Counting the levels of ClH¹⁷⁺ under −8 at R = 3

An electron in ℝ³ has H = −½Δ − 17/r_A − 1/r_B in atomic units, with A and B fixed 3 apart. How many states, not counting spin, lie below E = −8?

Intervals for energies are rounded outwards (lower ends down, upper ends up). The percentage comes from the printed numbers.

The united atom, of charge 18, has n < 9/2 there, or 1 + 4 + 9 + 16 = 30 states. The classical phase space holds 27.3. None of this is a proof.

With ξ = (r_A+r_B)/3, η = (r_B−r_A)/3 and axial angular momentum ±m, 2r_Ar_B(H + 8) splits into
X = −∂(ξ²−1)∂ + m²/(ξ²−1) + 36(ξ²−1) − 54ξ and Y = −∂(1−η²)∂ + m²/(1−η²) + 36(1−η²) − 48η.
Its positive prefactor keeps the number of negative directions, so each pair of eigenvalues with αᵢ + βⱼ < 0 is one level under −8, whose united-atom name has l = j+m and n = i+l+1. On Laguerre and Legendre series X and Y are diagonal plus squares. Dropping all squares gives αᵢ ≥ 12(2i+m+1) − m²/4 − 69.75 and βⱼ ≥ l(l+1) − 48. Keeping the squares among the first N and L coefficients raises these floors, and setting the other coefficients to zero gives ceilings. That brackets the number of levels at each m:
N | L | m=0 | m=1 | m=2 | m=3 | m≥4 | states | time
0 | 0 | 0–36 | 0–26 | 0–18 | 0–11 | 0–9 | 0–164 | 1 ms
2 | 3 | 3–30 | 2–19 | 1–11 | 1–5 | 0–2 | 11–104 | 7 ms
3 | 5 | 6–20 | 4–12 | 3–5 | 1 | 0 | 22–56 | 8 ms
4 | 7 | 9–15 | 6–7 | 3 | 1 | 0 | 29–37 | 10 ms
5 | 9 | 10–11 | 6 | 3 | 1 | 0 | 30–31 | 10 ms
6 | 12 | 10 | 6 | 3 | 1 | 0 | 30 | 10 ms

Here are the eigenvalues, each certified to a unit in its last place, and the last β with which each α has a negative sum. All of them grow with m, so the first empty m ends the list.
m = 0: α = −46.1, −26.9, −3.2, 24.1, 54.4, …; β = −33.3, −5.3, 19.2, 39.4, 51.6, …. −46.1 pairs up to 39.4 (1sσ to 4fσ); −26.9 pairs up to 19.2 (2sσ to 4dσ); −3.2 pairs up to −5.3 (3sσ, 4pσ); 24.1 pairs up to −33.3 (4sσ).
m = 1: α = −37.8, −16.1, 9.6, 38.5, …; β = −18.5, 7.9, 30.5, 48.1, …. −37.8 pairs up to 30.5 (2pπ to 4fπ); −16.1 pairs up to 7.9 (3pπ, 4dπ); 9.6 pairs up to −18.5 (4pπ).
m = 2: α = −29.2, −5.2, 22.2, …; β = −3.4, 21.4, 42.0, …. −29.2 pairs up to 21.4 (3dδ, 4fδ); −5.2 pairs up to −3.4 (4dδ).
m = 3: α = −20.3, 5.7, …; β = 12.0, 35.1, …. −20.3 pairs up to 12.0 (4fφ).
m = 4: α = −11.2, …; β = 27.7, …. No sum is negative.
That makes exactly 10 + 2×(6 + 3 + 1) = 30 states.

The last level in is 4sσ, in [−9.3, −9.2], and the first out is 5gσ, in [−6.7, −6.6]. Phase space was 9.0% too low.

At R = 1.5, X's last terms become 9(ξ²−1) − 27ξ, and Y's 9(1−η²) − 24η.
m = 0: α = −26.2, −18.0, −5.7, 9.6, 27.4, …; β = −15.6, 0.3, 13.2, 22.1, 28.1, …. −26.2 pairs up to 22.1 (1sσ to 4fσ); −18.0 pairs up to 13.2 (2sσ to 4dσ); −5.7 pairs up to 0.3 (3sσ, 4pσ); 9.6 pairs up to −15.6 (4sσ).
m = 1: α = −23.8, −12.9, 1.1, 17.8, …; β = −6.8, 7.7, 19.1, 27.7, …. −23.8 pairs up to 19.1 (2pπ to 4fπ); −12.9 pairs up to 7.7 (3pπ, 4dπ); 1.1 pairs up to −6.8 (4pπ).
m = 2: α = −20.8, −7.8, 7.8, …; β = 2.3, 15.7, 26.5, …. −20.8 pairs up to 15.7 (3dδ, 4fδ); −7.8 pairs up to 2.3 (4dδ).
m = 3: α = −17.5, −2.8, …; β = 12.0, 24.8, …. −17.5 pairs up to 12.0 (4fφ).
m = 4: α = −13.9, …; β = 22.6, …. No sum is negative.
That makes exactly 10 + 2×(6 + 3 + 1) = 30 states.

At R = 6, X's last terms become 144(ξ²−1) − 108ξ, and Y's 144(1−η²) − 96η.
m = 0: α = −87.8, −44.7, 2.6, 53.8, 108.5, …; β = −69.2, −17.2, 31.1, 75.2, 114.3, …. −87.8 pairs up to 75.2 (1sσ to 4fσ); −44.7 pairs up to 31.1 (2sσ to 4dσ); 2.6 pairs up to −17.2 (3sσ, 4pσ); 53.8 pairs up to −69.2 (4sσ).
m = 1: α = −67.4, −22.1, 27.3, 80.3, …; β = −42.2, 8.0, 54.3, 96.0, …. −67.4 pairs up to 54.3 (2pπ to 4fπ); −22.1 pairs up to 8.0 (3pπ, 4dπ); 27.3 pairs up to −42.2 (4pπ).
m = 2: α = −46.8, 0.6, 51.9, …; β = −15.2, 33.2, 77.4, …. −46.8 pairs up to 33.2 (3dδ, 4fδ); 0.6 pairs up to −15.2 (4dδ).
m = 3: α = −26.1, 23.4, …; β = 12.0, 58.5, …. −26.1 pairs up to 12.0 (4fφ).
m = 4: α = −5.3, …; β = 39.3, …. No sum is negative.
That makes exactly 10 + 2×(6 + 3 + 1) = 30 states.